Delsarte–Yudin and Cohn–Woo three-point bounds for 19 particles on the sphere S³ with the Yukawa repulsion exp(−4r)/r

N = 19 classical particles lie on the unit sphere in ℝ⁴, and r is the chord between two. The energy E sums exp(−4r)/r over all 171 pairs, and E₀ is its minimum.

Bounds are rounded outwards (lower ones down, upper ones up). The percentages that pairs and triples leave or close come from the printed bounds, and shares of the slack are rounded so that they add up.

Write exp(−4r)/r as f(t), with t = x·y = 1 − r²/2. The zonal polynomials of S³ are P₁ = t, P₂ = (4t² − 1)/3, P₃ = 2t³ − t, P₄ = (16t⁴ − 12t² + 1)/5, P₅ = (16t⁵ − 16t³ + 3t)/3, … By the addition theorem, each structure factor S_k = 1 + (2/19) Σ_pairs P_k(t) is a sum of squares. For h = Σ c_k P_k,
E = 180.5 c₀ − 9.5 h(1) + Σ_pairs (f − h) + 9.5 Σ_(k≥1) c_k S_k,
so E₀ ≥ 180.5 c₀ − 9.5 h(1) if h ≤ f and c₁, c₂, … ≥ 0.

Where should h touch f? The uniform moments are ⟨t^j⟩ = 0, 1/4, 0, 1/8, 0, … If S₁ to S_m vanished, a particle's 18 partners would have Σ t^j = 19⟨t^j⟩ − 1 = −1, 15/4, −1, 11/8, −1, … up to j = m. Rule m, the Gauss or Radau quadrature for these sums, puts w partners at each root t of a polynomial. As f's derivatives are nonnegative, its Hermite interpolant there is an h ≤ f. Each has c_k ≥ 0, and proves E₀ ≥ 9.5 Σ w f. The last column is the rule's own 1 + Σ w P_(m+1)(t), which no real configuration can make negative. All entries are calculated from the unrounded t and w.
m | polynomial | t (w) | f(t) | lower bound | S_(m+1)
1 | 18t + 1 | −1/18 (18) | 0.002059 | 0.352 | −4.9
2 | (t + 1)(68t − 11) | −1 (3.37), 0.162 (14.63) | 0.0001677, 0.004350 | 0.610 | −4.6
3 | 56t² + 12t − 11 | −0.563 (7.98), 0.349 (10.02) | 0.0004797, 0.009124 | 0.904 | −1.4
4 | (t + 1)(66t² + 2t − 11) | −1 (0.9), −0.424 (8.36), 0.393 (8.74) | 0.0001677, 0.0006941, 0.01108 | 0.9768 | 0.38
At m = 5, 10t³ + 12t² − t − 2 has a root outside (−1, 1). Rule 4 has S₆ = 4.5, S₇ = −0.19, S₈ = 0.25, S₉ = 0.23, S₁₀ = 2.0. Imposing S_k ≥ 0 up to k = 18 gives 0.9775.

For an explicit h of degree 4, round the nodes to −1, −0.4, −0.4, 0.4, 0.4 (doubled where h is tangent). Calculated unrounded and shown to 6 decimals, f's divided differences are
order 0: 0.000168, 0.000741, 0.000741, 0.011414, 0.011414
order 1: 0.000955, 0.002035, 0.013341, 0.051188
order 2: 0.0018, 0.014133, 0.047309
order 3: 0.008809, 0.041469
order 4: 0.023328
h = 0.000168 + 0.000955(t + 1) + 0.0018(t + 1)(t + 0.4) + 0.008809(t + 1)(t + 0.4)² + 0.023328(t + 1)(t + 0.4)²(t − 0.4)
= 0.001759 + 0.006706t + 0.023256t² + 0.041469t³ + 0.023328t⁴
= 0.010489 + 0.027441 P₁ + 0.030564 P₂ + 0.020735 P₃ + 0.00729 P₄.
Here f − h = (t + 1)(t + 0.4)²(t − 0.4)² f⁽⁵⁾(ξ)/120 ≥ 0, h(1) = 0.096519 and E₀ ≥ 0.976.

Could real particles follow rule 4? Call its shells A, B, C. The polynomials ℓ_a = Σ ℓ_ak P_k that are 1 on shell a and 0 on the others are 0.1038 + 0.0377 P₁ + 0.934 P₂, 0.3045 − 1.2883 P₁ − 1.5927 P₂, 0.5917 + 1.2505 P₁ + 0.6588 P₂. Sums of their products would be uniform averages, so a pair in shell c, at t, would carry 19 Σ ℓ_ak ℓ_bk P_k(t)/n_k − ℓ_a(1)δ_bc − ℓ_b(1)δ_ac triangles with the other sides a and b, where n_k = 1, 4, 9 counts harmonics. The table uses the unrounded t and ℓ, and takes each triangle on one of its sides.
ab on c | Gram determinant | count
AA on A | −4 | −0.112
AB on A | −2.027 | 0.267
AC on A | −0.368 | −0.26
BB on A | −0.718 | −0.766
BC on A | −0.001 | 8.86
CC on A | −0.619 | 0.141
BB on B | 0.309 | 3.071
BC on B | 0.627 | 4.373
CC on B | 0.38 | 3.42
CC on C | 0.658 | 4.457
The count is negative for AA on A, AC on A and BB on A. The count is positive, although a negative determinant forbids the triangle, for AB on A, BC on A and CC on A.

For three distinct particles x, y, z let u = x·y, v = x·z, p = y·z − uv and q = (1 − u²)(1 − v²). The zonal polynomials of the azimuths about x become Q₀ = 1, Q₁ = p, Q₂ = (3p² − q)/2, Q₃ = (5p³ − 3pq)/2, Q₄ = (35p⁴ − 30p²q + 3q²)/8, Q₅ = (63p⁵ − 70p³q + 15pq²)/8, … Averaged over triples, M_k[i, j] = 17⟨u^i v^j Q_k⟩ + ⟨u^(i+j) (1 − u²)^k⟩ is positive semidefinite, by the same addition theorem, and the Gram determinant requires q ≥ p². A semidefinite program adds this up to total degree D, and interval arithmetic verifies its bound.
D | moments | nearest shells t (w) with w > 0.06, uncertified | lower bound | seconds
8 | 40 | −1 (0.7), −0.87 (0.3), −0.41 (8.2), 0.12 (0.1), 0.4 (8.6) | 0.9802 | 0.3
10 | 66 | …, −0.77 (0.3), −0.45 (4.6), −0.34 (3.6), 0.39 (8.1), 0.45 (0.5) | 0.9843 | 0.8
12 | 101 | …, −0.79 (0.3), −0.48 (2.1), −0.39 (6.1), 0.05 (0.2), 0.4 (8.4) | 0.9864 | 4.1
14 | 146 | …, −0.61 (0.5), −0.41 (7.6), −0.15 (0.3), 0.22 (0.2), 0.4 (8.4) | 0.9870 | 9.9
16 | 203 | …, −0.45 (6.2), −0.28 (1.6), 0.01 (0.8), 0.32 (0.5), 0.41 (7.7) | 0.9937 | 34

The best of 1000 numerical descents has, numerically, 10 kinds of site, with t from −0.998 to 0.488. Its verified energy gives 0.9937 ≤ E₀ ≤ 1.0114. Pairs alone leave 3.4% of the upper bound. Triples close 8.0% of that at D = 8, 20.1% at D = 10, 26.3% at D = 12, 28.0% at D = 14 and 47.8% at D = 16, leaving 1.8%.

At D = 16 the gain over pairs (uncertified) falls to 95% without M₀, 37% without M₁, 73% without M₂ and 60% without M₃. It stays above 95% without any one of q ≥ p², M₄ and M₅. These tests don't cover the other constraints. S₁ to S₈ are 0, 0.0024, 0.00013, 0.060, 0.58, 3.8, 0.27, 0.44 in the relaxed optimum (where 0 means under 10⁻⁴) and 3.2×10⁻¹⁰, 0.0068, 0.015, 0.099, 0.62, 3.7, 0.28, 0.48 in the trial. On the trial, the certificate's slack comes from penalized triangles (44%), M₂ (25%), M₁ (11%), M₃ (8%) and smaller terms (12%). No pair's slack can exceed the gap, so interval bounds on it show that a ground state has every r ≥ 0.51.